An electron in a hard sphere with a rhombic field and an electric field

In atomic units and without spin, H = ½p² + 5(x² − y²) + 10z in the continuum ball r < 1, with ψ = 0 at its wall. Enclose E, the lowest level with L_z ≡ 1 mod 2 and even parity in y. Levels are counted within that sector.

Bounds are rounded outwards (lower ones and floors down, upper ones up). Gaps come from the printed numbers.

Split off U = 5(x² − y²) + 10z, which is at least −5 − 10 = −15 in the ball. The rest separates, and local energies bound its first levels:
level | orbital (m) | at least | with U = −15
1 | 2p (1) | 10.09 | −4.91
2 | 3d (1) | 16.60 | 1.60
3 | 4f (1) | 24.41 | 9.41
4 | 4f (3) | 24.41 | 9.41
5 | 3p (1) | 29.83 | 14.83
6 | 5g (1) | 33.47 | 18.47
7 | 5g (3) | 33.47 | 18.47
8 | 4d (1) | 41.35 | 26.35

Try f = r(1 − r)Y(1, 1), where Y(ℓ, m) are normalized spherical harmonics with Condon–Shortley signs, taken real and going as cos mφ.
  (x² − y²)Y(1, 1) = r²[(2/5)Y(1, 1) + (√210/35)Y(3, 3) − (√14/35)Y(3, 1)], and ⟨r²⟩ = 5/12.
  zY(1, 1) = r[(√5/5)Y(2, 1)], and ⟨r⟩ = 5/8.
With ⟨½p²⟩ = 21/2, E ≤ 10.5 + 5/6 ≤ 11.34, and the variance is 41.71. Temple's bound E ≥ ⟨H⟩ − variance/(ρ − ⟨H⟩) needs a floor ρ under level 2 but above ⟨H⟩, and 1.60 is too low.

To raise it, replace U by sU − 15(1 − s), so that every level rises with s. A floor ρ for one level then stays valid at larger s. There, each negative root of (H − ρ)v = μ(H − ρ)²v in a basis gives a floor ρ + 1/μ for one of the levels below (Lehmann). With 308 polynomials, and each s chosen beforehand from their Ritz values:
s | floor used | new floors, from level 1 | seconds, given the matrices
0.45 | 26.35 for level 8 | 1.93, 8.58, 15.95, 16.51, 21.83, 25.04, 25.65 | 0.03
0.6 | 25.04 for level 6 | 4.11, 10.88, 18.08, 18.85, 24.13 | 0.02
0.9 | 24.13 for level 5 | 8.30, 15.43, 22.26, 23.53 | 0.02
0.95 | 23.53 for level 4 | 8.98, 16.19, 22.95 | 0.03
1 | 22.95 for level 3 | 9.66, 16.94 | 0.03
With ρ = 16.94 as the floor for level 2, the single function f gives E ≥ 11.333 − 41.71/5.607 ≥ 3.8. Three orthogonal functions, each normalized, do better:
function | row of H | row of H² | coefficient
r(1 − r)Y(1, 1) | 11.333, 3.098, 2.887 | 170.15, 245.41, 90.80 | 20
r(1 − r)(r − 5/8)Y(1, 1) | 3.098, 33.491, 1.342 | 245.41, 1670.01, 97.17 | −3
r²(1 − r)Y(2, 1) | 2.887, 1.342, 18.727 | 90.80, 97.17, 506.82 | −1
That mixture has ⟨H⟩ ≈ 4374.158/410 ≈ 10.669, ⟨H²⟩ ≈ 51098.73/410 ≈ 124.63 and variance 10.8, so 8.9 ≤ E ≤ 10.7.

Lehmann's lower bound is Temple's for the best mixture. Here it and Ritz's upper bound use polynomials in r, x, y and z that vanish at the wall, and Δ ≈ 7.28 is the distance to level 2.
degree | functions | Lehmann from 16.94 | Ritz | gap/Δ | seconds, given the matrices
2 | 1 | 3.8 | 11.4 | 1.0 | 0.004
3 | 3 | 9.0 | 10.1 | 0.15 | 0.003
4 | 7 | 9.54 | 9.72 | 0.025 | 0.003
5 | 13 | 9.654 | 9.670 | 0.0022 | 0.003
6 | 22 | 9.6626 | 9.6648 | 3.0e-4 | 0.006
8 | 50 | 9.664343 | 9.664366 | 3.2e-6 | 0.01
10 | 95 | 9.664364122 | 9.664364179 | 7.8e-9 | 0.01
The first floor, 1.60, is below E itself.

The best function has ⟨x² − y²⟩ ≈ 0.120 (f has 0.167) and ⟨z⟩ ≈ −0.213 (f has 0), and its largest weights are 0.8479 on Y(1, 1), 0.1400 on Y(2, 1), 0.0087 on Y(3, 1), 0.0029 on Y(3, 3) and 3.0e-4 on Y(4, 1) (uncertified).

Scaling the applied fields:
factor | steps in s | level 2's floor before | after | lower | upper
0.1 | 1 | 15.10 | 16.66 | 10.1581 | 10.1582
0.3 | 1 | 12.10 | 16.77 | 10.2109 | 10.2110
0.7 | 2 | 6.10 | 16.91 | 10.0309 | 10.0310
1 | 5 | 1.60 | 16.94 | 9.6643 | 9.6644
1.3 | 5 | −2.90 | 16.89 | 9.1238 | 9.1239